Raising a lower bound with dressed operators: the out-of-plane π electrons of the radical [N]=C=CN with its N1–C2 bond stretched to 1.30 Å

The radical C₂H₃N₂ (SMILES [N]=C=CN, with its heavy atoms numbered from the left), with its N1–C2 bond stretched from 1.16 to 1.30 Å. Bond lengths in Å: C2–C3, C3–N4 1.37. We keep 5 electrons in 4 localized ROHF/6-31G orbitals of the doublet, and freeze the other 24. Filled in the mean field: 1 = π(C3–N4), 2 = π(N1–C2). Half filled: 3 = p(N1) − p(C3) + p(N4). Empty: 4 = π*(N1–C2–C3).

Let a_p and b_p remove an up and a down electron from orbital p, and E_pq = a_p†a_q + b_p†b_q. Then H = Σ h_pq E_pq + ½ Σ (pq|rs) (E_pq E_rs − δ_qr E_ps) is defined by these rounded integrals, with h_pq = h_qp and (pq|rs) = (qp|rs) = (rs|pq). Any others are set to zero. That can drop small repulsion integrals. With that and the rounding, this H is only a model of the active space. Energies are in millihartree.
h11 = −1780, h22 = −1591, h33 = −1477, h44 = −1254, h12 = −58, h13 = −2, h14 = −8, h23 = 84, h24 = 56, h34 = 29
(11|11) = 566, (11|22) = 199, (11|33) = 349, (11|44) = 248, (22|22) = 462, (22|33) = 310, (22|44) = 447, (33|33) = 386, (33|44) = 351, (44|44) = 473
(12|12) = 8, (13|13) = 80, (14|14) = 19, (23|23) = 74, (24|24) = 113, (34|34) = 93
(11|12) = 15, (11|13) = 102, (11|14) = −16, (11|23) = −52, (11|24) = −7, (11|34) = −85, (22|12) = −18, (22|13) = −46, (22|14) = −5, (22|23) = 50, (22|24) = −8, (22|34) = 84, (33|12) = 16, (33|13) = −31, (33|14) = 23, (33|23) = −37, (33|24) = 9, (33|34) = −51, (44|12) = −5, (44|13) = −51, (44|14) = 10, (44|23) = 8, (44|24) = −37, (44|34) = 44
(12|13) = −7, (12|14) = 9, (12|23) = −23, (12|24) = −11, (12|34) = −24, (13|14) = −30, (13|23) = 6, (13|24) = −5, (14|23) = −22, (14|24) = −9, (14|34) = −25, (23|24) = 57, (23|34) = 67, (24|34) = 16

E₀ is the lowest energy of this finite-basis H for N↑ = 3 up and N↓ = 2 down electrons. Write u_p = a_p†a_p and d_p = b_p†b_p for the occupations. ⟨H⟩ is linear in the moments, the expectation values of normal-ordered products, which make up the reduced density matrices (RDMs). As H is real, we can take the state to be real, so that a product and its adjoint have the same moment. Minimizing ⟨H⟩ over all values of the moments that meet a chosen set of necessary conditions is a semidefinite program, and gives a lower bound (the variational 2-RDM method, or bootstrap).

The N-representability conditions that we impose are:
- Sum rules: ⟨(N↑ − 3)X⟩ = ⟨(N↓ − 2)X⟩ = 0, where X is 1, a_p†a_q or b_p†b_q.
- Box bounds: a product of occupations has a moment between 0 and 1, and any other moment is within ±0.5.
- ⟨A†A⟩ ≥ 0 for each single operator A that is a product of one or two creators or annihilators.
- The square O†O has ⟨O†O⟩ ≥ 0 for every real combination O of the operators in a chosen basis, so that their moment matrix ⟨A†B⟩ is positive semidefinite. It has a block for each way of changing N↑ and N↓: a†a (with b†b and 1), a†b, b†a, aa, ba, bb, a†a†, a†b†, b†b†, a, b, a† and b†. Complete blocks give the P (pair), Q (hole pair) and G (particle–hole) conditions.

This H is small enough to diagonalize, so we do that first. To make a trial state, we take the main kets of the exact lowest state, and optimize and round their amplitudes. This trial state, which we don't normalize, gives an upper bound. In its kets, pq creates the singlet pair a_p†b_q† + a_q†b_p†, pp creates a_p†b_p†, and a lone p creates a_p†.
ψ = 500|11 22 3⟩ + 83|11 34 2⟩ − 72|11 44 3⟩ + 59|11 33 2⟩ + 39|11 33 4⟩ + 37|11 24 3⟩ − 16|14 33 2⟩ − 14|22 33 1⟩ + 11|11 22 4⟩ − 11|22 33 4⟩ − 9|22 44 1⟩ − 7|22 44 3⟩ − 7|24 33 1⟩ − 6|12 44 3⟩ + 5|33 44 1⟩ − 4|22 34 1⟩
Its energy is U ≈ −5286.988, and its correlation energy, counted from its first ket, is 40. The orbitals hold 2.00, 1.90, 1.02 and 0.09 electrons, each rounded separately. By the gap we mean U minus the lower bound, and by a gain or loss a rise or fall of the lower bound. We also solve with complete blocks beforehand, and use that bound and E₀ to judge our progress and decide when to stop.

We start with the operators that act only within orbitals {1, 3} or {2, 4}:
Complete blocks: a, b, a†, b†
Block a†a: 1, u1, a1†a3, u2, a2†a4, a3†a1, u3, a4†a2, u4, d1, b1†b3, d2, b2†b4, b3†b1, d3, b4†b2, d4
Block a†b: a1†b1, a1†b3, a2†b2, a2†b4, a3†b1, a3†b3, a4†b2, a4†b4
Block b†a: b1†a1, b1†a3, b2†a2, b2†a4, b3†a1, b3†a3, b4†a2, b4†a4
Block aa: a3a1, a4a2
Block ba: b1a1, b3a1, b2a2, b4a2, b1a3, b3a3, b2a4, b4a4
Block bb: b3b1, b4b2
Block a†a†: a1†a3†, a2†a4†
Block a†b†: a1†b1†, a1†b3†, a2†b2†, a2†b4†, a3†b1†, a3†b3†, a4†b2†, a4†b4†
Block b†b†: b1†b3†, b2†b4†
The bound is then −7147.

The solver's cost grows with the size of the moment matrix, so here we add dressed operators: fixed combinations of up to 7 terms, each of which takes only one row. To find candidates, we take the matrix that each block would have if it were complete, as 1 − θ times its value at the minimizer plus θ times its value in ψ. We search it for small submatrices with a negative eigenvalue, and round the lowest eigenvectors of the most promising. There are three ways to use each: imposing only its own square, adding it to the basis as one operator, so that it can mix with the others in its block, and adding each of its terms separately. Each way includes the one before. At each step we try each candidate as one operator, and keep the one that gains most. Afterwards we compare the three ways for the winner and a random sample of the others. Choices are made before rounding, and ties or very near ties are broken arbitrarily. Gains, losses and computed bounds follow from the rounded gaps, so a very small gain or loss shows as zero. Moments, matrix entries, weights and other diagnostics are each rounded from unrounded values, so they can disagree in the last digits, or show as zero when small. Numbers are computed in floating point unless they are called proved. Proved bounds are rounded outwards, and the windows between them come from the printed numbers, as do percentages. By the minimizer we mean the optimal moments, taken near their analytic centre if they aren't unique.

The dual solution is a certificate: it writes ⟨H⟩ as the bound plus nonnegative terms, such as weighted squares. A term's slack is its value in ψ, so the slacks add up to the gap and show where the bound, or ψ, falls short. In a tight certificate, an operator's square can therefore have a large weight only if the operator nearly annihilates ψ. A certificate's split into squares isn't unique, so squares that we quote in different places can come from different splits.

Step 1. The gap is 1860. We try 33 candidates, and show 5.
Terms with most slack, taking at most one from each block: 178(0.5 + ⟨u2b3†b4⟩) has 91; 171(0.5 + ⟨d2a3†a4⟩) has 89.
The off-diagonal moments that lower the minimizer's energy most, relative to ψ, are ⟨d2a3†a4⟩ = −0.5 (0.02 in ψ; coefficient 168 in ⟨H⟩, counting every term with this moment), ⟨u2b3†b4⟩ = −0.5 (0.01 in ψ; coefficient 168 in ⟨H⟩), ⟨u1b3†b4⟩ = 0.5 (0.02 in ψ; coefficient −170 in ⟨H⟩) and ⟨d1a3†a4⟩ = 0.5 (0.04 in ψ; coefficient −170 in ⟨H⟩).
The minimizer has ⟨d1a2†a3⟩ = 0.5 (−0.01 in ψ; coefficient −104 in ⟨H⟩) and ⟨u3b1†b2⟩ = −0.5 (0.01 in ψ; coefficient 32 in ⟨H⟩). For A = a2†b1†, B = a2†b4†, C = a3†b1† and D = a3†b2†,
⟨A†A⟩ = 1 − ⟨u2⟩ − ⟨d1⟩ + ⟨u2d1⟩ = 0.00
⟨A†B⟩ = −⟨b1†b4⟩ + ⟨u2b1†b4⟩ = 0.5, ⟨B†B⟩ = 1 − ⟨u2⟩ − ⟨d4⟩ + ⟨u2d4⟩ = 0.00
⟨A†C⟩ = −⟨a2†a3⟩ + ⟨d1a2†a3⟩ = 0.5, ⟨B†C⟩ = ⟨a2†b4†b1a3⟩ = 0.00, ⟨C†C⟩ = 1 − ⟨u3⟩ − ⟨d1⟩ + ⟨u3d1⟩ = 0.00
⟨A†D⟩ = ⟨a2†b1†b2a3⟩ = 0.00, ⟨B†D⟩ = ⟨a2†b4†b2a3⟩ = −0.5, ⟨C†D⟩ = −⟨b1†b2⟩ + ⟨u3b1†b2⟩ = −0.51, ⟨D†D⟩ = 1 − ⟨u3⟩ − ⟨d2⟩ + ⟨u3d2⟩ = 0.02
So O = A − B − C − D has ⟨O†O⟩ = −4.0, against 0.04 in ψ.
θ | O | ⟨O†O⟩ | in ψ | gain from its square | as one operator | as separate terms
0 | a1†a3 + a1†a4 − b1†b2 − b1†b3 | −4.0 | 0.01 | 74 | 213 | 380
0.7 | u4 − d1 + d2 − 0.9 a1†a2 + 0.9 a2†a3 + 0.9 b4†b3 − 0.8 a2†a1 | −10 | 0.1 | 89 | 403 | 891
0 | b3a2 + b4a3 + b3a4 + 0.9 b4a2 − 0.9 b3a3 + 0.9 b2a4 + 0.9 b4a4 | −11 | 0.1 | 256 | 499 | 759
0 | a2†b1† − a2†b4† − a3†b1† − a3†b2† | −4.0 | 0.04 | 71 | 175 | 455
0.7 | a2†b1† − a2†b3† − a3†b4† + 0.9 a1†b1† − 0.9 a2†b4† + 0.9 a3†b3† − 0.9 a4†b2† | −11 | <0.1 | 149 | 344 | 723
We keep b3a2 + b4a3 + b3a4 + 0.9 b4a2 − 0.9 b3a3 + 0.9 b2a4 + 0.9 b4a4. Since b4a4 takes an electron from the nearly empty π*(N1–C2–C3), it nearly annihilates ψ, and its square averages to only 0.020 there.

Step 2. The gap is 1361. We try 35 candidates, and show 5.
Off the diagonal, the energy is lowered most by ⟨d2a3†a4⟩ = −0.5 (0.02 in ψ; coefficient 168 in ⟨H⟩), ⟨u2b3†b4⟩ = −0.5 (0.01 in ψ; coefficient 168 in ⟨H⟩) and ⟨u1b3†b4⟩ = 0.5 (0.02 in ψ; coefficient −170 in ⟨H⟩).
The minimizer has ⟨d2a3†a4⟩ = −0.5 (0.02 in ψ; coefficient 168 in ⟨H⟩), ⟨u3⟩ = 0.93, ⟨u4⟩ = 0.10, ⟨u3d2⟩ = 0.89, ⟨u4d2⟩ = 0.01 and ⟨a3†a4⟩ = 0. For O = b2†a3 − b2†a4,
⟨O†O⟩ = [⟨u3⟩ − ⟨u3d2⟩] + [⟨u4⟩ − ⟨u4d2⟩] − 2[⟨a3†a4⟩ − ⟨d2a3†a4⟩] = 0.04 + 0.09 − 1.00 = −0.87, against 0.062 in ψ.
θ | O | ⟨O†O⟩ | in ψ | gain from its square | as one operator | as separate terms
0 | b3†b4 + 0.7 u2 − 0.7 d1 | −1.4 | 0.03 | 155 | 323 | 323
0 | b2†a3 − b2†a4 | −0.87 | 0.062 | 90 | 185 | 185
0.7 | a4a2 − 0.7 a4a1 + 0.7 a4a3 + 0.2 a2a1 | −1.5 | 0.06 | 13 | 13 | 73
0 | a1†a2† − a1†a3† + a2†a4† + a3†a4† | −4.0 | 0 | 34 | 34 | 52
0 | b1†b3† − b1†b4† | −1.0 | <0.01 | 75 | 85 | 85
We keep b3†b4 + 0.7 u2 − 0.7 d1. To see why u2 and d1 go together, note that u2|11 22 3⟩ = d1|11 22 3⟩. So this ket of ψ is annihilated by u2 − d1. Its square averages to 0.032 in ψ, against 1.0 for u2 alone.

Step 3. The gap is 1038. We try 28 candidates, and show 5.
Terms with most slack: 175(0.5 + ⟨d2a3†a4⟩) has 91; 163(0.5 − ⟨d1a3†a4⟩) has 75.
The minimizer has ⟨d1a3†a4⟩ = 0.5 (0.04 in ψ; coefficient −170 in ⟨H⟩), ⟨u3⟩ = 0.95, ⟨u4⟩ = 0.09, ⟨u3d1⟩ = 0.91, ⟨u4d1⟩ = 0.07 and ⟨a3†a4⟩ = 0. For O = b1†a3 + b1†a4,
⟨O†O⟩ = [⟨u3⟩ − ⟨u3d1⟩] + [⟨u4⟩ − ⟨u4d1⟩] + 2[⟨a3†a4⟩ − ⟨d1a3†a4⟩] = 0.04 + 0.02 − 1.00 = −0.94, against 0.004 in ψ.
θ | O | ⟨O†O⟩ | in ψ | gain from its square | as one operator | as separate terms
0 | b1†b4 − b2†b3 − 0.9 a1†a3 − 0.9 a2†a4 + 0.9 u3 + 0.9 b2†b1 − 0.8 u2 | −10 | 0.2 | 90 | 165 | 306
0 | a1†b1 − a2†b2 − a3†b1 + 0.9 a2†b3 + 0.9 a3†b2 − 0.8 a2†b1 + 0.8 a3†b4 | −10 | 0.1 | 132 | 252 | 547
0 | b1†a3 + b1†a4 | −0.94 | 0.004 | 76 | 161 | 161
0 | b1a4 − 0.9 b4a2 − 0.8 b3a1 − 0.7 b2a4 + 0.6 b2a1 − 0.6 b2a2 − 0.6 b2a3 | −5.5 | 1.2 | 80 | 136 | 387
0 | a2†b1† − a3†b2† − 0.9 a2†b4† − 0.9 a3†b1† + 0.9 a4†b1† − 0.8 a1†b3† − 0.8 a4†b2† | −10 | <0.1 | 101 | 226 | 531
We keep a1†b1 − a2†b2 − a3†b1 + 0.9 a2†b3 + 0.9 a3†b2 − 0.8 a2†b1 + 0.8 a3†b4. Since a3†b4 takes an electron from the nearly empty π*(N1–C2–C3), it nearly annihilates ψ, and its square averages to only 0.0003 there.

Step 4. The gap is 786. We try 31 candidates, and show 6.
Slack in each block or other part of the certificate, leaving out any that rounds to zero: box bounds 709, a†a 24, a†b 8, b†a 2, ba 19, a†b† 4, b 11, b† 9.
Off the diagonal, the energy is lowered most by ⟨d2a3†a4⟩ = −0.5 (0.02 in ψ; coefficient 168 in ⟨H⟩), ⟨d1a3†a4⟩ = 0.5 (0.04 in ψ; coefficient −170 in ⟨H⟩) and ⟨u1b2†b3⟩ = 0.5 (−0.12 in ψ; coefficient −104 in ⟨H⟩).
The minimizer has ⟨d2a3†a4⟩ = −0.5 (0.02 in ψ; coefficient 168 in ⟨H⟩), ⟨u3⟩ = 0.91, ⟨u4⟩ = 0.15, ⟨d2⟩ = 0.84, ⟨u3d2⟩ = 0.82, ⟨u4d2⟩ = 0.05 and ⟨a3†a4⟩ = 0. For O = a3†b2† + a4†b2†,
⟨O†O⟩ = [1 − ⟨u3⟩ − ⟨d2⟩ + ⟨u3d2⟩] + [1 − ⟨u4⟩ − ⟨d2⟩ + ⟨u4d2⟩] + 2[⟨d2a3†a4⟩ − ⟨a3†a4⟩] = 0.07 + 0.06 − 1.00 = −0.87, against 0.010 in ψ.
θ | O | ⟨O†O⟩ | in ψ | gain from its square | as one operator | as separate terms
0 | a1†a2 + a1†a3 − b1†b4 − 0.9 a2†a3 − 0.9 u4 − 0.9 b2†b4 | −7.7 | 0.05 | 43 | 242 | 373
0 | a1†a2 + a1†a3 − b1†b4 − 0.9 b2†b4 | −3.7 | 0.02 | 38 | 172 | 206
0.7 | b1†a1 − b1†a2 + b1†a4 + 0.9 b2†a4 | −3.6 | 0.05 | 46 | 109 | 228
0 | a1†a3† − 0.7 a1†a2† − 0.7 a3†a4† | −1.4 | 0 | 34 | 34 | 52
0 | a3†b2† + a4†b2† | −0.87 | 0.010 | 76 | 154 | 154
0 | b1†b3† + 0.9 b2†b3† | −0.83 | 0.018 | 5 | 6 | 6
We keep a1†a2 + a1†a3 − b1†b4 − 0.9 a2†a3 − 0.9 u4 − 0.9 b2†b4.

Step 5. The gap is 544. We try 37 candidates, and show 6.
Terms with most slack: 143(0.5 + ⟨d2a3†a4⟩) has 74; 159(0.5 − ⟨d1a3†a4⟩) has 74; 60(0.5 − ⟨a1†b3†b1a4⟩) has 30.
The minimizer has ⟨d1a1†a4⟩ = 0.5 (0.00 in ψ; coefficient −32 in ⟨H⟩) and ⟨d1a3†a4⟩ = 0.5 (0.04 in ψ; coefficient −170 in ⟨H⟩). For A = b1†a4, B = b1†a1 and C = b1†a3,
⟨A†A⟩ = ⟨u4⟩ − ⟨u4d1⟩ = 0.08
⟨A†B⟩ = ⟨a1†a4⟩ − ⟨d1a1†a4⟩ = −0.59, ⟨B†B⟩ = ⟨u1⟩ − ⟨u1d1⟩ = 0.11
⟨A†C⟩ = ⟨a3†a4⟩ − ⟨d1a3†a4⟩ = −0.5, ⟨B†C⟩ = ⟨a1†a3⟩ − ⟨d1a1†a3⟩ = 0.01, ⟨C†C⟩ = ⟨u3⟩ − ⟨u3d1⟩ = 0.06
So O = A + 0.7B + 0.7C has ⟨O†O⟩ = −1.4, against less than 0.01 in ψ.
θ | O | ⟨O†O⟩ | in ψ | gain from its square | as one operator | as separate terms
0 | a2†b1 + a3†b4 − 0.8 a2†b2 + 0.7 a1†b1 + 0.6 a3†b1 − 0.6 a4†b4 | −5.0 | 0.05 | 58 | 117 | 161
0 | b1†a4 + 0.7 b1†a1 + 0.7 b1†a3 | −1.4 | <0.01 | 22 | 150 | 150
0.7 | b3b2 − 0.9 b3b1 | −0.71 | 0.029 | 4 | 5 | 5
0 | a3†b1† − a4†b1† | −0.90 | 0.002 | 94 | 182 | 182
0 | a2†b1† + a4†b1† − 0.8 a1†b1† − 0.8 a2†b3† − 0.8 a3†b1† + 0.7 a2†b2† − 0.7 a4†b2† | −7.7 | 0.05 | 91 | 152 | 309
0.7 | b1†b4† + b2†b4† + 0.5 b1†b2† | −1.0 | 0.03 | 5 | 5 | 7
We keep a3†b1† − a4†b1†.

Step 6. The gap is 362. We try 32 candidates, and show 5.
Terms with most slack: 156(0.5 − ⟨d3a3†a4⟩) has 75; 47(0.5 − ⟨a1†b1†b3a4⟩) has 22.
The minimizer has ⟨d3a3†a4⟩ = 0.5 (0.02 in ψ; coefficient −102 in ⟨H⟩), ⟨d3⟩ = 0.29, ⟨u3d3⟩ = 0.15 and ⟨u4d3⟩ = 0.17. For O = a3†b3 + a4†b3,
⟨O†O⟩ = [⟨d3⟩ − ⟨u3d3⟩] + [⟨d3⟩ − ⟨u4d3⟩] − 2⟨d3a3†a4⟩ = 0.14 + 0.12 − 1.00 = −0.74, against 0.003 in ψ.
θ | O | ⟨O†O⟩ | in ψ | gain from its square | as one operator | as separate terms
0 | a1†a3 + b2†b3 + 0.9 a2†a4 − 0.9 b2†b1 | −3.2 | 0.11 | 21 | 64 | 97
0.7 | a3†b1 − a3†b3 + 0.9 a1†b2 + 0.9 a2†b1 + 0.9 a3†b2 + 0.8 a1†b1 | −6.1 | 0.10 | 28 | 51 | 154
0 | a3†b3 + a4†b3 | −0.74 | 0.003 | 55 | 97 | 97
0 | b3b1 − 0.8 b3b2 − 0.6 b4b3 | −1.0 | 0.04 | 7 | 11 | 14
0.7 | a3†b2† + 0.8 a4†b2† + 0.6 a2†b3† + 0.5 a1†b3† + 0.5 a3†b3† + 0.4 a2†b4† | −3.6 | 0.02 | 59 | 109 | 162
We keep a3†b2† + 0.8 a4†b2† + 0.6 a2†b3† + 0.5 a1†b3† + 0.5 a3†b3† + 0.4 a2†b4†.

Step 7. The gap is 252.9. We try 33 candidates, and show 6.
Slack by part: box bounds 186, a†a 28, a†b 15, b†a 1, ba 8, a†b† 7, a† 4, b† 4.
Off the diagonal, the energy is lowered most by ⟨u1b2†b3⟩ = 0.5 (−0.12 in ψ; coefficient −104 in ⟨H⟩), ⟨d1a2†a3⟩ = 0.49 (−0.01 in ψ; coefficient −104 in ⟨H⟩) and ⟨u1a3†a4⟩ = 0.5 (0.04 in ψ; coefficient −110 in ⟨H⟩).
The minimizer has ⟨d3b1†b2⟩ = 0.5 (0.00 in ψ; coefficient 20 in ⟨H⟩), ⟨d1d3⟩ = 0.08, ⟨d2d3⟩ = 0.13, ⟨d3d4⟩ = 0.03, ⟨d3b1†b4⟩ = −0.17 and ⟨d3b2†b4⟩ = 0.10. For O = b3b1 − 0.9 b3b2 − 0.5 b4b3,
⟨O†O⟩ = ⟨d1d3⟩ + 0.81⟨d2d3⟩ + 0.25⟨d3d4⟩ − 1.8⟨d3b1†b2⟩ + ⟨d3b1†b4⟩ − 0.9⟨d3b2†b4⟩ = 0.08 + 0.11 + 0.01 − 0.90 − 0.17 − 0.09 = −0.96, against 0.04 in ψ.
θ | O | ⟨O†O⟩ | in ψ | gain from its square | as one operator | as separate terms
0 | a1†a4 − 0.6 u2 + 0.6 u3 + 0.6 a4†a1 − 0.6 b2†b4 + 0.6 d4 | −3.3 | 0.39 | 13.6 | 77.9 | 84.9
0.7 | b3a4 − 0.8 b3a3 + 0.8 b2a4 − 0.7 b3a2 − 0.4 b3a1 + 0.2 b2a3 | −2.8 | 0.04 | 44.3 | 106.0 | 117.3
0 | b3b1 − 0.9 b3b2 − 0.5 b4b3 | −1.0 | 0.04 | 5.2 | 5.3 | 7.6
0 | a4†b2† − 0.7 a2†b1† + 0.6 a4†b3† | −1.5 | 0.47 | 23.7 | 74.8 | 133.3
0.7 | a2†b1† − 0.7 a3†b1† − 0.6 a4†b2† | −1.3 | 0.01 | 22.2 | 59.0 | 59.0
0.7 | b1†b4† + b2†b4† + 0.6 b1†b2† | −1.1 | 0.03 | 5.3 | 5.4 | 7.6
We keep b3a4 − 0.8 b3a3 + 0.8 b2a4 − 0.7 b3a2 − 0.4 b3a1 + 0.2 b2a3. Note that b3a4|11 34 2⟩ = −b2a3|11 22 3⟩. These kets have amplitudes 83 and 500 in ψ, so they cancel in b3a4 + 0.17 b2a3. Its square averages to 0.0075 in ψ, against 0.033 for b3a4 alone.

Step 8. The gap is 146.9. We try 31 candidates, and show 5.
The minimizer has ⟨a1†b4†b2a4⟩ = 0.5 (0.00 in ψ; coefficient −18 in ⟨H⟩) and ⟨d2a1†a4⟩ = 0.5 (0.00 in ψ; coefficient −10 in ⟨H⟩). For A = a4†b2†, B = a1†b2† and C = a1†b4†,
⟨A†A⟩ = 1 − ⟨u4⟩ − ⟨d2⟩ + ⟨u4d2⟩ = 0.04
⟨A†B⟩ = −⟨a1†a4⟩ + ⟨d2a1†a4⟩ = 0.53, ⟨B†B⟩ = 1 − ⟨u1⟩ − ⟨d2⟩ + ⟨u1d2⟩ = 0.03
⟨A†C⟩ = ⟨a1†b4†b2a4⟩ = 0.5, ⟨B†C⟩ = −⟨b2†b4⟩ + ⟨u1b2†b4⟩ = 0.01, ⟨C†C⟩ = 1 − ⟨u1⟩ − ⟨d4⟩ + ⟨u1d4⟩ = 0.02
So O = A − 0.7B − 0.7C has ⟨O†O⟩ = −1.4, against 0.02 in ψ.
θ | O | ⟨O†O⟩ | in ψ | gain from its square | as one operator | as separate terms
0.7 | a1†a4 − 0.8 d2 − 0.8 b2†b4 + 0.7 a1†a2 + 0.6 a2†a1 + 0.6 u3 | −3.8 | 0.06 | 35.2 | 63.9 | 82.0
0 | b4a1 − 0.8 b2a4 + 0.8 b4a4 + 0.5 b1a4 + 0.4 b1a2 − 0.3 b1a3 | −2.5 | 0.34 | 27.2 | 37.6 | 52.4
0.7 | b4a1 − 0.8 b2a4 + 0.8 b4a4 + 0.5 b1a4 − 0.2 b1a3 | −2.0 | 0.10 | 21.9 | 32.7 | 36.7
0.7 | b3b1 − 0.9 b3b2 − 0.7 b4b3 | −1.1 | 0.03 | 6.1 | 6.2 | 10.6
0 | a4†b2† − 0.7 a1†b2† − 0.7 a1†b4† | −1.4 | 0.02 | 17.4 | 43.1 | 78.9
We keep a1†a4 − 0.8 d2 − 0.8 b2†b4 + 0.7 a1†a2 + 0.6 a2†a1 + 0.6 u3. Note that d2|11 22 3⟩ = u3|11 22 3⟩. So this ket of ψ is annihilated by d2 − u3. Its square averages to 0.048 in ψ, against 0.93 for d2 alone.

Step 9. The gap is 83.0. We try 25 candidates, and show 4.
Slack by part: box bounds 30, a†a 18, a†b 10, ba 11, a†b† 9, a† 3, b† 2.
Terms with most slack: 20(0.5 − ⟨u1b2†b3⟩) has 13; 22(0.5 − ⟨a2†b1†b2a4⟩) has 11.
Off the diagonal, the energy is lowered most by ⟨u1b2†b3⟩ = 0.5 (−0.12 in ψ; coefficient −104 in ⟨H⟩), ⟨d1a3†a4⟩ = 0.37 (0.04 in ψ; coefficient −170 in ⟨H⟩) and ⟨u1a3†a4⟩ = 0.43 (0.04 in ψ; coefficient −110 in ⟨H⟩).
The minimizer has ⟨a2†b1†b2a4⟩ = 0.5 (0.00 in ψ; coefficient −22 in ⟨H⟩) and ⟨a2†b3†b2a4⟩ = −0.26 (−0.01 in ψ; coefficient 114 in ⟨H⟩). For A = b1†a4, B = b2†a2, C = b2†a4 and D = b3†a4,
⟨A†A⟩ = ⟨u4⟩ − ⟨u4d1⟩ = 0.08
⟨A†B⟩ = −⟨a2†b1†b2a4⟩ = −0.5, ⟨B†B⟩ = ⟨u2⟩ − ⟨u2d2⟩ = 0.16
⟨A†C⟩ = −⟨u4b1†b2⟩ = −0.22, ⟨B†C⟩ = ⟨a2†a4⟩ − ⟨d2a2†a4⟩ = −0.04, ⟨C†C⟩ = ⟨u4⟩ − ⟨u4d2⟩ = 0.18
⟨A†D⟩ = −⟨u4b1†b3⟩ = −0.01, ⟨B†D⟩ = −⟨a2†b3†b2a4⟩ = 0.26, ⟨C†D⟩ = −⟨u4b2†b3⟩ = 0.25, ⟨D†D⟩ = ⟨u4⟩ − ⟨u4d3⟩ = 0.07
So O = A + B + 0.6C − 0.6D has ⟨O†O⟩ = −1.5, against 0.08 in ψ.
θ | O | ⟨O†O⟩ | in ψ | gain from its square | as one operator | as separate terms
0 | b2†b4 + 0.7 b1†b4 + 0.6 a1†a2 − 0.4 a1†a4 − 0.4 a3†a4 | −1.7 | 0.03 | 7.1 | 19.9 | 37.3
0 | a2†a4 − 0.9 b2†b1 | −0.62 | 0.084 | 7.5 | 24.0 | 24.0
0 | b1†a4 + b2†a2 + 0.6 b2†a4 − 0.6 b3†a4 | −1.5 | 0.08 | 14.7 | 25.7 | 28.7
0.7 | a4†b2† − 0.8 a1†b4† − 0.8 a2†b1† − 0.6 a2†b2† − 0.5 a3†b4† | −2.1 | 0.06 | 12.5 | 25.7 | 44.2
We keep a4†b2† − 0.8 a1†b4† − 0.8 a2†b1† − 0.6 a2†b2† − 0.5 a3†b4†.

If a square averages to −v at the minimizer, forcing it up to zero should raise the bound by about kv²/2, where k is its stiffness. A new operator often gains more than that, since it allows other squares too. One extra solve gives the stiffness of every square: 1/k = gᵀ(∇²Φ)⁻¹g, where g is the gradient of that average with respect to the independent moments, and Φ = −μ Σ log det is the interior-point solver's barrier, summed over the blocks and scalar inequalities, at the central path's point with μ = gap/200. These estimates can be a poor guide, so we leave them out at steps where box bounds account for much of the gap.

Step 10. The gap is 57.3. We try 26 candidates, and show 6.
Slack by part: box bounds 8, a†a 17, a†b 9, ba 10, a†b† 9, a† 1, b† 3.
Terms with most slack: the square of b3a4 + 0.57 b4a3 + 0.49 b4a4 + 0.41 b2a2 + … with weight 148 has 9; 13(0.5 − ⟨u1b2†b3⟩) has 8; the square of a3†b3 − 0.45 a2†b2 − 0.43 a4†b2 − 0.41 a1†b3 + … with weight 122 has 7.
The minimizer has ⟨u1b2†b3⟩ = 0.5 (−0.12 in ψ; coefficient −104 in ⟨H⟩), ⟨d2⟩ = 0.81, ⟨d3⟩ = 0.25, ⟨u1d2⟩ = 0.80, ⟨u1d3⟩ = 0.23 and ⟨b2†b3⟩ = 0.09. For O = a1†b2 + a1†b3,
⟨O†O⟩ = [⟨d2⟩ − ⟨u1d2⟩] + [⟨d3⟩ − ⟨u1d3⟩] + 2[⟨b2†b3⟩ − ⟨u1b2†b3⟩] = 0.01 + 0.02 − 0.82 = −0.79, against 0.002 in ψ.
θ | O | ⟨O†O⟩ | in ψ | k | kv²/2 | gain from its square | as one operator | as separate terms
0 | a1†b2 + 0.8 a1†b3 − 0.5 a4†b4 + 0.3 a2†b4 | −1.0 | <0.01 | 43 | 22 | 14.6 | 22.5 | 22.5
0 | a1†b2 + a1†b3 | −0.79 | 0.002 | 80 | 25 | 15.3 | 22.5 | 22.5
0.7 | a1†b2 + 0.8 a1†b3 − 0.6 a4†b4 − 0.3 a3†b2 | −1.0 | <0.01 | 39 | 20 | 16.5 | 24.6 | 31.9
0 | b2†a1 − b4†a4 − 0.6 b2†a3 + 0.4 b1†a1 + 0.4 b3†a1 + 0.4 b4†a3 | −1.1 | 0.43 | 13 | 7.9 | 9.0 | 9.9 | 13.0
0 | b2a4 + 0.8 b4a1 − 0.7 b4a3 | −0.56 | 0.040 | 30 | 4.7 | 5.4 | 8.4 | 8.7
0 | a1†a3† − a1†a4† | −0.064 | 0 | 440 | 0.9 | 2.0 | 3.6 | 3.6
We keep a1†b2 + 0.8 a1†b3 − 0.6 a4†b4 − 0.3 a3†b2.

Step 11. The gap is 32.7. We try 34 candidates, and show 6.
Terms with most slack: the square of b3a4 + 0.57 b4a4 + 0.47 b4a3 + 0.37 b2a2 + … with weight 156 has 7; the square of b1†b4 + 0.9 a2†a3 + 0.83 a1†a4 − 0.79 a2†a4 + … with weight 53 has 6.
The minimizer has ⟨u1a3†a4⟩ = 0.25 (0.04 in ψ; coefficient −110 in ⟨H⟩) and ⟨u4⟩ = 0.16 (0.06 in ψ). For A = a1†a3†, B = a1†a4†, C = a2†a3† and D = a2†a4†,
⟨A†A⟩ = 1 − ⟨u1⟩ − ⟨u3⟩ + ⟨u1u3⟩ = 0
⟨A†B⟩ = −⟨a3†a4⟩ + ⟨u1a3†a4⟩ = 0.017, ⟨B†B⟩ = 1 − ⟨u1⟩ − ⟨u4⟩ + ⟨u1u4⟩ = 0
⟨A†C⟩ = −⟨a1†a2⟩ + ⟨u3a1†a2⟩ = 0.017, ⟨B†C⟩ = ⟨a1†a4†a3a2⟩ = 0.002, ⟨C†C⟩ = 1 − ⟨u2⟩ − ⟨u3⟩ + ⟨u2u3⟩ = 0
⟨A†D⟩ = ⟨a1†a3†a4a2⟩ = 0, ⟨B†D⟩ = −⟨a1†a2⟩ + ⟨u4a1†a2⟩ = −0.017, ⟨C†D⟩ = −⟨a3†a4⟩ + ⟨u2a3†a4⟩ = −0.017, ⟨D†D⟩ = 1 − ⟨u2⟩ − ⟨u4⟩ + ⟨u2u4⟩ = 0
So O = A − B − C − D has ⟨O†O⟩ = −0.13, against 0 in ψ.
θ | O | ⟨O†O⟩ | in ψ | k | kv²/2 | gain from its square | as one operator | as separate terms
0.7 | b1†b4 − 0.6 a1†a3 + 0.5 b2†b4 | −0.10 | 0.006 | 360 | 1.8 | 2.9 | 8.3 | 8.3
0 | b2†a4 + 0.8 b1†a4 + 0.7 b3†a4 − 0.5 b3†a3 + 0.2 b3†a1 − 0.2 b3†a2 | −0.20 | 0.15 | 59 | 1.2 | 1.7 | 3.4 | 6.8
0 | a1†a3† − a1†a4† − a2†a3† − a2†a4† | −0.13 | 0 | 81 | 0.7 | 1.7 | 2.0 | 2.0
0 | a2†b1† − 0.9 a2†b2† − 0.7 a3†b2† − 0.6 a3†b4† − 0.6 a4†b4† − 0.4 a4†b3† | −0.62 | 0.22 | 37 | 7.1 | 6.7 | 14.9 | 27.0
0.7 | a2†b2† − 0.8 a2†b1† + 0.8 a3†b2† + 0.5 a3†b3† + 0.4 a4†b3† + 0.2 a4†b4† | −0.43 | 0.028 | 89 | 8.2 | 8.3 | 17.0 | 23.1
0.7 | a2†b2† + 0.9 a3†b2† + 0.3 a4†b3† + 0.2 a4†b4† | −0.18 | 0.008 | 270 | 4.4 | 5.8 | 12.6 | 18.4
We keep a2†b2† − 0.8 a2†b1† + 0.8 a3†b2† + 0.5 a3†b3† + 0.4 a4†b3† + 0.2 a4†b4†. Note that a2†b2†|11 44 3⟩ = a4†b4†|11 22 3⟩. These kets have amplitudes −72 and 500 in ψ, so they cancel in a2†b2† + 0.14 a4†b4†. Its square averages to 0.0059 in ψ, against 0.025 for a2†b2† alone.

Step 12. The gap is 15.68. We try 28 candidates, and show 5.
Terms with most slack: the square of a2†a4 − 0.84 a1†a4 − 0.79 b1†b4 − 0.71 a2†a3 + … with weight 46 has 3.4; the square of b4a4 + 0.56 b3a4 + 0.42 b4a3 + 0.32 b3a2 + … with weight 122 has 3.2; the square of a3†b2† − a1†b3† + 0.55 a2†b2† + 0.52 a1†b1† + … with weight 65 has 1.9.
Off the diagonal, the energy is lowered most by ⟨u1b1†b3⟩ = −0.01 (0.03 in ψ; coefficient 204 in ⟨H⟩), ⟨a3†b2†b3a4⟩ = −0.21 (−0.15 in ψ; coefficient 134 in ⟨H⟩) and ⟨u2b2†b3⟩ = −0.18 (−0.11 in ψ; coefficient 100 in ⟨H⟩).
The minimizer has ⟨u4⟩ = 0.10 (0.06 in ψ) and ⟨u3a1†a4⟩ = −0.04 (0.00 in ψ; coefficient 46 in ⟨H⟩). For A = a1†a2†, B = a3†a4†, C = a1†a3† and D = a2†a4†,
⟨A†A⟩ = 1 − ⟨u1⟩ − ⟨u2⟩ + ⟨u1u2⟩ = 0
⟨A†B⟩ = ⟨a1†a2†a4a3⟩ = −0.013, ⟨B†B⟩ = 1 − ⟨u3⟩ − ⟨u4⟩ + ⟨u3u4⟩ = 0
⟨A†C⟩ = −⟨a2†a3⟩ + ⟨u1a2†a3⟩ = 0.011, ⟨B†C⟩ = ⟨a1†a4⟩ − ⟨u3a1†a4⟩ = 0.010, ⟨C†C⟩ = 1 − ⟨u1⟩ − ⟨u3⟩ + ⟨u1u3⟩ = 0
⟨A†D⟩ = ⟨a1†a4⟩ − ⟨u2a1†a4⟩ = −0.010, ⟨B†D⟩ = −⟨a2†a3⟩ + ⟨u4a2†a3⟩ = −0.011, ⟨C†D⟩ = ⟨a1†a3†a4a2⟩ = 0, ⟨D†D⟩ = 1 − ⟨u2⟩ − ⟨u4⟩ + ⟨u2u4⟩ = 0
So O = A + B − 0.7C + 0.7D has ⟨O†O⟩ = −0.085, against 0 in ψ.
θ | O | ⟨O†O⟩ | in ψ | k | kv²/2 | gain from its square | as one operator | as separate terms
0 | b1†b4 − 0.5 b2†b3 − 0.4 a3†a4 − 0.2 a4†a2 − 0.2 a4†a3 − 0.2 b3†b2 | −0.11 | 0.047 | 290 | 1.8 | 2.04 | 4.60 | 9.45
0.7 | a2†b2 − a2†b3 − 0.2 a2†b1 + 0.2 a4†b2 | −0.091 | 0.0037 | 220 | 0.91 | 1.71 | 2.67 | 5.25
0 | a1†a2† + a3†a4† − 0.7 a1†a3† + 0.7 a2†a4† | −0.085 | 0 | 71 | 0.26 | 0.48 | 0.55 | 0.56
0 | a1†a2† + a3†a4† − 0.9 a1†a3† | −0.065 | 0 | 140 | 0.30 | 0.55 | 0.55 | 0.56
0 | a2†b1† + 0.7 a2†b2† − 0.7 a4†b2† − 0.6 a1†b1† + 0.3 a4†b3† | −0.12 | 0.046 | 170 | 1.2 | 1.77 | 3.65 | 6.11
We keep b1†b4 − 0.5 b2†b3 − 0.4 a3†a4 − 0.2 a4†a2 − 0.2 a4†a3 − 0.2 b3†b2. Note that b2†b3|11 34 2⟩ = −a4†a3|11 22 3⟩. These kets have amplitudes 83 and 500 in ψ, so they cancel in b2†b3 + 0.17 a4†a3. Its square averages to 0.020 in ψ, against 0.045 for b2†b3 alone.

Step 13. The gap is 11.08. We try 32 candidates, and show 6.
Terms with most slack: the square of u2 − 0.92 b1†b4 + 0.86 u4 − 0.82 a1†a4 + … with weight 44 has 2.3; the square of b4a4 + 0.29 b3a3 + 0.24 b3a4 + 0.21 b2a2 + … with weight 164 has 1.8; the square of a1†b1† + 0.85 a2†b2† + 0.59 a3†b2† + 0.54 a3†b3† + … with weight 117 has 0.7.
Off the diagonal, the energy is lowered most by ⟨d1a3†a4⟩ = 0.070 (0.038 in ψ; coefficient −170 in ⟨H⟩), ⟨b2†b3⟩ = −0.146 (−0.117 in ψ; coefficient 168 in ⟨H⟩), ⟨u2b2†b3⟩ = −0.16 (−0.11 in ψ; coefficient 100 in ⟨H⟩) and ⟨b1†b2⟩ = 0.040 (0.007 in ψ; coefficient −116 in ⟨H⟩).
θ | O | ⟨O†O⟩ | in ψ | k | kv²/2 | gain from its square | as one operator | as separate terms
0.7 | a1†b4 + 0.7 a4†b3 − 0.6 a2†b4 − 0.5 a2†b3 − 0.5 a3†b3 + 0.3 a4†b2 − 0.1 a4†b1 | −0.11 | 0.002 | 300 | 1.8 | 2.02 | 3.36 | 7.31
0 | b4a4 + 0.8 b3a4 + 0.6 b3a3 + 0.5 b3a2 + 0.3 b2a2 + 0.3 b2a3 − 0.2 b2a1 | −0.073 | 0.042 | 310 | 0.83 | 0.98 | 2.91 | 3.52
0 | b3b2 + b4b2 − 0.7 b3b1 − 0.1 b2b1 | −0.056 | 0.011 | 350 | 0.55 | 0.77 | 0.97 | 1.06
0.7 | b4b2 + 0.9 b3b2 − 0.4 b3b1 | −0.038 | 0.0021 | 890 | 0.64 | 0.89 | 1.03 | 1.03
0.7 | a2†b1† + 0.8 a2†b2† − 0.7 a4†b2† + 0.2 a2†b3† + 0.2 a4†b3† + 0.1 a4†b4† | −0.070 | 0.0073 | 310 | 0.76 | 1.11 | 2.13 | 3.63
0 | b1†b3† − b1†b4† − 0.7 b2†b4† + 0.1 b3†b4† | −0.056 | 0.011 | 350 | 0.55 | 0.77 | 0.97 | 1.06
We keep a1†b4 + 0.7 a4†b3 − 0.6 a2†b4 − 0.5 a2†b3 − 0.5 a3†b3 + 0.3 a4†b2 − 0.1 a4†b1.

Step 14. The gap is 7.72. We try 28 candidates, and show 5.
Slack by part: a†a 3.9, a†b 0.7, ba 1.5, bb 0.1, a†b† 1.1, b†b† 0.1, b† 0.3.
Off the diagonal, the energy is lowered most by ⟨d1a3†a4⟩ = 0.073 (0.038 in ψ; coefficient −170 in ⟨H⟩), ⟨b1†b2⟩ = 0.035 (0.007 in ψ; coefficient −116 in ⟨H⟩) and ⟨u1a3†a4⟩ = 0.068 (0.039 in ψ; coefficient −110 in ⟨H⟩).
θ | O | ⟨O†O⟩ | in ψ | k | kv²/2 | gain from its square | as one operator | as separate terms
0 | b1†b3 + 0.8 b1†b4 − 0.6 a2†a3 + 0.5 b2†b3 − 0.4 a1†a3 − 0.3 u4 | −0.080 | 0.012 | 330 | 1.1 | 1.22 | 2.35 | 3.17
0.7 | b1†b3 + 0.8 b1†b4 − 0.5 a2†a3 − 0.4 a1†a3 + 0.4 b2†b3 − 0.2 b4†b3 | −0.066 | 0.0031 | 510 | 1.1 | 1.17 | 2.74 | 4.52
0.7 | a3†b4 − a4†b3 + 0.6 a2†b4 + 0.5 a1†b3 + 0.4 a1†b2 − 0.2 a4†b2 + 0.1 a4†b1 | −0.056 | 0.0013 | 710 | 1.1 | 1.20 | 1.78 | 4.99
0 | b1†a4 + 0.7 b2†a4 + 0.1 b3†a1 − 0.1 b3†a3 | −0.029 | 0.013 | 1700 | 0.71 | 0.84 | 1.01 | 1.01
0 | b3b2 + b4b2 − 0.6 b3b1 | −0.050 | 0.0072 | 640 | 0.80 | 0.97 | 1.57 | 1.57
We keep b1†b3 + 0.8 b1†b4 − 0.5 a2†a3 − 0.4 a1†a3 + 0.4 b2†b3 − 0.2 b4†b3.

With 14 dressed operators, the bound is −5291.97 and the gap is 4.98. We stop here to keep the program small. The operators' squares alone would leave a gap of 978, and their separate terms (30 new operators) would leave 0.273.
For comparison, a greedy search with up to 14 plain operators picks these, with the gap after each: b3†b4 → 1437; a3†a4 → 1017; a2†a3 → 750; b2†b3 → 496; b1†b4 → 364; a1†a4 → 233.5; b2†b1 → 144.4; a1†a2 → 56.2; b3†b2 → 30.2; a3†a2 → 15.60; a4†a3 → 7.81; b4†b3 → 5.20; a4†b3† → 3.71; a4†a1 → 3.07.

Completing every block, which gives all of P, Q and G, would leave a gap of 0.084. Adding the T1 and T2 conditions as well, ⟨O†O + OO†⟩ ≥ 0 for every cubic O, would leave 0.083.

The sum-of-squares certificate for the conditions that we chose, rounded to rational numbers and verified in exact arithmetic, proves E₀ ≥ −5291.97. These are some of its main squares:
weight | operator | slack
385 | u2 + 0.74 u3 + 0.66 u4 − 1.08 + … | 0.5
257 | a2†b4 + 0.27 a1†b2 − 0.21 a1†b3 − 0.21 a3†b3 + … | 0.1
203 | a2†b2† + 0.38 a3†b2† + 0.27 a1†b4† + 0.23 a3†b3† + … | 0.2
134 | b4a4 + 0.59 b3a3 − 0.22 b3a4 − 0.17 b4a3 + … | 0.6
87 | a3†b3 − 0.8 a1†b3 + 0.47 a1†b2 − 0.34 a3†b1 + … | 0.1
71 | a2†a4 + 0.77 u2 − 0.67 b1†b4 + 0.55 b3†b4 + … | 0.9

With the trial state, we have proved −5291.97 ≤ E₀ ≤ −5286.98, a window of 4.99, or 12% of ψ's correlation energy. Our earlier diagonalization gave E₀ ≈ −5287.07, so the lower bound is off by 4.90 and the upper by 0.09.